Enclosing the natural occupation numbers of thiophenolate

Thiophenolate, C₆H₅S⁻, is the planar ring C(S)–CH–CH–CH–CH–CH, numbered 1 to 6 in that order, with S7 on C1. The ring atoms lie on a circle in the yz plane, with z pointing from its centre to C1 and numbers increasing from +z towards +y, and outside bonds are radial. Its bonds, and their symmetric copies, are C1–C2 = 1.43, C2–C3 = 1.39, C3–C4 = 1.40, C1–S7 = 1.74 and C–H = 1.09 Å. Ĥ is the Coulomb Hamiltonian of 8 π electrons (50 more are frozen) in 7 orbitals: π₁² π₂² π₃² π₄² of Hartree–Fock (RHF) in cc-pVDZ, and the 3 virtual π combinations closest to the STO-3G space. Its rounded integrals define a finite-basis problem, not the continuum one. Energies are in mEh, with totals counted from E(RHF) = −627.683 Eh. The Fock levels are π₁ −343, π₂ −203 (28% on C1), π₃ −184 (26% each on C3 and C5), π₄ −71 (63% on S7), π₅ 402 (26% each on C2 and C6), π₆ 406 (36% on C1) and π₇ 623 (20% on C1). Percentages are uncertified weights of orbitals on atoms and, below, of vectors in excitations i → a of the RHF determinant (only the largest are listed).

ψ is the lowest of 260 ¹A₁ states (in C₂v), and n₁ ≥ … ≥ n₇ are the eigenvalues of its spin-summed one-electron density matrix. Given sharp floors L under its energy and β under the next level, bound them from the energies E and occupations of trial states φ: configuration interaction truncated by excitation rank. Bounds are rounded outwards. Widths are taken from the printed bounds; other table entries, intermediate steps and diagnostics use unrounded values.

As an exception, sums of occupations come from their rounded bounds. The margin (±) from Weyl's inequality is rounded up.

The second ¹A₁ level (84% π₄ → π₆), rounded down, is β = 221. A verified Cholesky factorization of Ĥ − β plus a rank-one term proves that only ψ lies below it (this step needs the whole matrix, and is not timed below). A converged Temple bound gives L ≈ −61.762. By Eckart, the angle between φ and ψ has sin²θ ≤ (E − L)/(β − L). Half of any orbital's occupation is a probability, sin²α, and no measurement separates two states by more than their angle, so α moves by at most θ. By min–max this holds for each n_k.

CISD lies 3.3675 above L, so θ ≤ arcsin √(3.3675/282.762) ≈ 0.1094. Its n₅ = 0.0610 has α = 0.1755, so ψ's lies between 2 sin²(0.1755 − θ) and 2 sin²(0.1755 + θ), in [0.008, 0.158]. Its n₄ = 1.9433 has α = 1.4016, so ψ's lies between 2 sin²(1.4016 − θ) and 2 sin²(1.4016 + θ), in [1.848, 1.993]. Weyl's inequality with the trace distance gives only n₅ = 0.0610 ± 0.219, which does not even prove it positive. The last column divides by the uncertified true n₅ = 0.0714.
φ | dimension | ms to find φ | E − L | θ ≤ | true θ (uncertified) | n₄ of φ | of ψ | n₅ of φ | of ψ | width/n₅
RHF | 1 | <0.1 | 61.8 | 0.487 | 0.29 | 2 | [1.563, 2] | 0 | [0, 0.437] | 6.1
CISD | 51 | 0.4 | 3.37 | 0.110 | 0.053 | 1.9433 | [1.848, 1.993] | 0.0610 | [0.008, 0.158] | 2.1
CISDT | 134 | 0.9 | 2.50 | 0.0943 | 0.043 | 1.9406 | [1.860, 1.988] | 0.0637 | [0.014, 0.147] | 1.9
CISDTQ | 222 | 2 | 0.0285 | 0.0101 | 0.0035 | 1.9333 | [1.925, 1.941] | 0.0713 | [0.064, 0.079] | 0.21
CISDTQ5 | 253 | 3 | 0.0211 | 0.00865 | 0.0029 | 1.9333 | [1.926, 1.940] | 0.0713 | [0.065, 0.078] | 0.18

With CISDTQ5's θ ≤ 0.00865:
occupation | φ's natural orbital | in φ | α | in ψ
n₁ | 56% π₄ | 1.9967 | 1.5300 | [1.9951, 1.9980]
n₂ | 96% π₁ | 1.9689 | 1.4457 | [1.9644, 1.9730]
n₃ | 59% π₂ | 1.9341 | 1.3883 | [1.927, 1.941]
n₄ | 100% π₃ | 1.9333 | 1.3871 | [1.926, 1.940]
n₅ | 100% π₅ | 0.0713 | 0.1900 | [0.065, 0.078]
n₆ | 100% π₆ | 0.0659 | 0.1826 | [0.059, 0.073]
n₇ | 100% π₇ | 0.0298 | 0.1223 | [0.0257, 0.0342]

The weak occupations, from n₅ on, add up to [0.149, 0.186], while 8 less the others gives [0.148, 0.188]. Between 0.02 and 1.98, a common rule for choosing active orbitals, lie n₂ to n₇, and provably no others. Lowering L by 0.1 would widen n₅ to [0.056, 0.088], by 1 to [0.033, 0.123] and by 10 to [0, 0.270].